Lower bounds from smaller clusters, for charges (+2, −1, +2, −1, −1) of masses (10, 10, 1, 1, 1) in a plane

Five point charges move in a continuous plane, with H = Σ pᵢ²/2mᵢ + Σᵢ<ⱼ qᵢqⱼ/rᵢⱼ and ħ = 1. Particles 1 to 5 have charges +2, −1, +2, −1, −1 and masses 10, 10, 1, 1, 1. E is the bottom of the spectrum, at zero total momentum, with identical particles symmetric in space. Labels such as 12 name groups of particles. Bound E by splitting H.

Bounds are rounded outwards (lower ones down, upper ones up). Gaps, and percentages of them, come from the printed numbers.

If H is split into pieces, E is at least the sum of their ground energies. An attraction −g/r with kinetic energy νk²/2, where the momentum k is conjugate to the separation, has the ground energy −2g²/ν. An isolated pair has ν = 1/mᵢ + 1/mⱼ:
attracting pairs | g | ν | energy alone
12 | 2 | 0.2 | −40
14, 15 | 2 | 1.1 | −80/11
23 | 2 | 1.1 | −80/11
34, 35 | 2 | 2 | −4

Drop the repulsions (13, 24, 25, 45) and divide each particle's kinetic energy equally among its attractions. Rounded down, the pairs get ν₁₂ = 1/12; ν₁₄ = ν₁₅ = 8/15; ν₂₃ = 0.3833; ν₃₄ = ν₃₅ = 5/6, so E ≥ −2[4/(1/12) + 2 × 4/(8/15) + 4/0.3833 + 2 × 4/(5/6)] ≥ −166.08. Better, particle 1 gives all to 12; 2 gives all to 12; 3 gives 0.6 to 23, 0.2 to 34 and 0.2 to 35; 4 gives 0.6 to 14 and 0.4 to 34; 5 gives 0.6 to 15 and 0.4 to 35. Then ν₁₂ = 0.2; ν₁₄ = ν₁₅ = ν₂₃ = ν₃₄ = ν₃₅ = 0.6, and E ≥ −2[4/0.2 + 5 × 4/0.6] ≥ −106.67.

At zero total momentum p₁ can be eliminated, and any combination Σcₙpₙ with cⱼ − cᵢ = 1 (and c₁ = 0) is conjugate to the separation of i and j. A semidefinite program picks
k₁₂ = p₂ + 0.563p₃ + 0.423p₄ + 0.423p₅, ν₁₂ = 0.1973
k₁₄ = 0.029p₂ + 0.172p₃ + p₄ + 0.074p₅, ν₁₄ = 0.75
k₁₅ = 0.029p₂ + 0.172p₃ + 0.074p₄ + p₅, ν₁₅ = 0.75
k₂₃ = −0.037p₂ + 0.963p₃ + 0.173p₄ + 0.173p₅, ν₂₃ = 0.68
k₃₄ = −0.007p₂ − 0.443p₃ + 0.557p₄ − 0.066p₅, ν₃₄ = 0.915
k₃₅ = −0.007p₂ − 0.443p₃ − 0.066p₄ + 0.557p₅, ν₃₅ = 0.915
To three decimals, Σνk² is 0.2p₂² + 1.097p₃² + 1.098p₄² + 1.098p₅² + 0.2p₂·p₃ + 0.199p₂·p₄ + 0.199p₂·p₅ + 0.2p₃·p₄ + 0.2p₃·p₅ + 0.199p₄·p₅, and twice the kinetic energy is 0.2p₂² + 1.1p₃² + 1.1p₄² + 1.1p₅² + 0.2p₂·p₃ + 0.2p₂·p₄ + 0.2p₂·p₅ + 0.2p₃·p₄ + 0.2p₃·p₅ + 0.2p₄·p₅. Unrounded, the latter minus the former is positive semidefinite. So E ≥ −2[4/0.1973 + 2 × 4/0.75 + 4/0.68 + 2 × 4/0.915] ≥ −91.14.

A triple can also keep part of a repulsion. Each takes a positive part of the kinetic form, which fixes its three ν (rounded here, with their shares of the isolated values; the rest of each is spent in triples that lack that pair). Its energy is at least inf (hφ)/φ for its Hamiltonian h and any φ > 0 (Barta). Here log φ is a polynomial of 255 terms in compactified distances, and Bernstein expansions verify the infimum. With optimized shares:
124 (and likewise 125): potential −0.45/r₁₂ − 1.14/r₁₄ + 1/r₂₄, with ν₁₂ = 0.04491 (22%), ν₁₄ = 0.30131 (27%), ν₂₄ = 0.21940 (20%). Its pair 12 alone would have −9.018, and the triple is above −9.434.
123: potential −1.1/r₁₂ − 2/r₂₃ + 2.08/r₁₃, with ν₁₂ = 0.1101 (55%), ν₂₃ = 0.3640 (33%), ν₁₃ = 0.2085 (19%). Its pair 12 alone would have −21.98, and the triple is above −22.333.
345: potential −0.84/r₃₄ − 0.84/r₃₅ + 1/r₄₅, with ν₃₄ = 0.6896 (34%), ν₃₅ = 0.6896 (34%), ν₄₅ = 0.0895 (4.5%). Its pair 34 alone would have −2.046, and the triple is above −2.284.
134 (and likewise 135): potential −0.86/r₁₄ − 1.16/r₃₄ + 0.96/r₁₃, with ν₁₄ = 0.6953 (63%), ν₃₄ = 1.0473 (52%), ν₁₃ = 0.1157 (11%). Its pair 34 alone would have −2.570, and the triple is above −3.300, by a smaller φ of 71 terms.
No attraction goes to 145, 234 or 235. So E ≥ −2 × 9.434 − 22.333 − 2.284 − 2 × 3.300 ≥ −50.09.

From above, 300 correlated Gaussians give E ≤ −46.79, in ball arithmetic. Relative to that energy:
pieces | E ≥ | gap | seconds
pairs, equal shares | −166.08 | 255% | –
pairs, tuned shares | −106.67 | 128% | –
pairs, mixed momenta | −91.14 | 95% | 0.05
triples | −50.09 | 7.1% | 220
Thus −50.09 ≤ E ≤ −46.79, from the row for triples. Triples close 93% of the gap that pairs leave.

The rest is uncertified. The triples' own trial energies add up to −48.96, so up to about 34% of their gap comes from bounding them, and the rest from the splitting. With the repulsions dropped, the best triples would give about −88.1. In the Gaussian state the repulsion is 6.32 (13), 5.52 (24, 25) and 1.94 (45), or 31% of the pairs' gap of 44.35. Each triple's mean in that state exceeds its bound. The last column is the loss, relative to |E|, of the best splitting without that triple and its copies.
triple | mean | excess, over all copies | loss without it
124 (×2) | −9.093 | 0.682 | 15%
123 | −21.560 | 0.773 | 17%
345 | −1.701 | 0.583 | 3.0%
134 (×2) | −2.675 | 1.250 | 12%

The relaxations' optimal ⟨1/r⟩, beside the Gaussian state's:
pairs | coupling | pairs' optimum | triples' optimum | Gaussians
12 | −2 | 40.5 | 39 | 39.9
13 | +4 | dropped | 1.8 | 1.58
14, 15 | −2 | 10.7 | 4.2 | 2.86
23 | −2 | 11.8 | 2.4 | 1.61
24, 25 | +1 | dropped | 3.6 | 2.76
34, 35 | −2 | 8.74 | 3.6 | 3.25
45 | +1 | dropped | 1.5 | 1.94